Bounds on ground-state correlations in the infinite-U Hubbard model on the dimerized chain at n = 1/4

Spin-½ electrons move on an infinite one-dimensional lattice with sites A and B in each cell, and the operators c are projected so that no site is doubly occupied. Each cell's bonds, with the far end's cell offset in brackets, are of two types:
  α (strong): A–B, with t = 1
  β (weak): B–A(1), with t = 0.3
Each site has two bonds.

  H = −Σ_bonds t T_ij,

with T_ij = Σ_σ (c†_iσ c_jσ + h.c.) and n_i = n_i↑ + n_i↓. There are n = 1/4 electrons per site, or 1/2 per cell, and e is the ground-state energy per site. What can be proved about ⟨S(B0)·S(A1)⟩ and ⟨T(A0,B0)⟩, with S_i the spin at i, and about other local means, in any ground state averaged over the translations and point symmetries of H? Sites are named by position, so B1 is site B of cell 1.

Bounds and proved ranges are rounded outwards (lower ends down, upper ends up), and a tiny safety margin can shift even round values. Percentages and ratios come from the printed numbers.

Averaging also over spin rotations changes none of the means bounded here. The state's expectation values (moments) have the given density, and obey four more kinds of constraint. Minimizing and maximizing a mean over all symmetric moments that do so is a semidefinite program, whose dual certifies the range.

Positivity: ⟨O†O⟩ ≥ 0 for every O on one bond, and for all linear combinations of the following. Operators are taken from windows: those of radius 0 to 10, counted in bonds, around the site A0 hold 1, 3, 5, 7, …, 19 and 21 sites. The largest supplies c_i. That of radius 6 supplies S_i; n_i; c†_i c_j; c_i c_j; ñ_i c_j; S_i c_j; S_i S_j. Here a pair i, j is a bond; ñ_i = n_i − 2/3. Adjoints and all spin components are included. These involve 654 moments and give e ≥ −0.31030.

Energy: a ground state lies below every trial state. Uncorrelated sites, filled at random, have energy 0. A Fermi sea with one fixed spin direction on each site (a net spin of 0.12 per site) gives e ≤ −0.30268. Matrix-product states of bond dimension 16, 40 and 100 give e ≤ −0.30267, −0.30268 and −0.30269, the last with Sᶻ = 1/4 per cell. So the moments' energy is held below −0.30269.

Stationarity: ⟨[H, O]⟩ = 0 for every number-conserving O. A search among O of low degree gave 13 independent equations with no new moments, raising the bound to −0.31014.

Stability: the state is a ground state of H − μN for some chemical potential μ, so ⟨O†[H − μN, O]⟩ ≥ 0. This is imposed for linear combinations of one-site operators from the window of radius 6. Since μ is unknown, they have to conserve N. For Hermitian O it is the sum rule ⟨[O, [H, O]]⟩ ≥ 0:
  O = n(B0) gives ⟨T(A0,B0)⟩ + 0.3⟨T(B0,A1)⟩ ≥ 0.

The table has the proved ranges as constraints are added, and then as some are weakened again.
constraints | ⟨S(B0)·S(A1)⟩ | ⟨T(A0,B0)⟩ | seconds
single bonds and energy | −0.0558 to 0.0186 | 0.4553 to 0.5001 | <0.1
positivity and energy | −0.0384 to 0.0143 | 0.4645 to 0.5001 | 3
+ stationarity | −0.0354 to 0.0130 | 0.4712 to 0.4981 | 3
+ stability | −0.0354 to 0.0130 | 0.4712 to 0.4981 | 3
no energy ceiling | −0.1876 to 0.0626 | −0.0001 to 0.5001 | 2
no energy ceiling and no stability | −0.1876 to 0.0626 | −0.5001 to 0.5001 | 2
For ⟨S(B0)·S(A1)⟩, stationarity narrows the range by 8.2%. With no ceiling it is 5.2 times as wide. For ⟨T(A0,B0)⟩, stationarity narrows the range by 24%. With no ceiling it is 19 times as wide, and there stability cuts 50% of the range.

With all constraints, the proved ranges are these, beside uncertified values.
mean | bonds apart | proved range | best trial state | mean field
⟨T(A0,B0)⟩ | 1 | 0.4712 to 0.4981 | 0.4914 | 0.4914
⟨T(B0,A1)⟩ | 1 | 0.357 to 0.447 | 0.380 | 0.380
⟨T(A0,A1)⟩ | 2 | 0.315 to 0.409 | 0.318 | 0.318
⟨T(A0,B1)⟩ | 3 | 0.238 to 0.399 | 0.250 | 0.250
⟨T(B0,A2)⟩ | 3 | 0.019 to 0.331 | 0.058 | 0.058
⟨S(B0)·S(A1)⟩ | 1 | −0.0354 to 0.0130 | 0.0066 | 0.0066
⟨S(A0)·S(B0)⟩ | 1 | −0.008 to 0.003 | 0.001 | 0.001
⟨S(A0)·S(A1)⟩ | 2 | −0.041 to 0.024 | 0.009 | 0.009
⟨S(A0)·S(B1)⟩ | 3 | −0.072 to 0.065 | 0.012 | 0.012
⟨S(B0)·S(A2)⟩ | 3 | −0.089 to 0.085 | 0.015 | 0.015
⟨n(A0) n(B0)⟩ | 1 | 0.000 to 0.012 | 0.002 | 0.002
⟨n(B0) n(A1)⟩ | 1 | 0.004 to 0.055 | 0.026 | 0.026
⟨n(A0) n(A1)⟩ | 2 | 0.012 to 0.063 | 0.037 | 0.037
⟨n(B0) n(A2)⟩ | 3 | 0.017 to 0.112 | 0.062 | 0.062
⟨n(A0) n(B1)⟩ | 3 | 0.011 to 0.092 | 0.047 | 0.047
⟨n(A0) n(A2)⟩ | 4 | 0.021 to 0.103 | 0.063 | 0.063

The sign of the spin correlation is left open for ⟨S(B0)·S(A1)⟩, ⟨S(A0)·S(B0)⟩, ⟨S(A0)·S(A1)⟩, ⟨S(A0)·S(B1)⟩ and ⟨S(B0)·S(A2)⟩. The ranges prove, for instance, ⟨T(A0,B0)⟩ > ⟨T(B0,A1)⟩. They exclude none of the mean-field values. The energy itself is known to 2.5% of the 0.30269 gained over the uncorrelated sites: −0.31014 ≤ e ≤ −0.30269.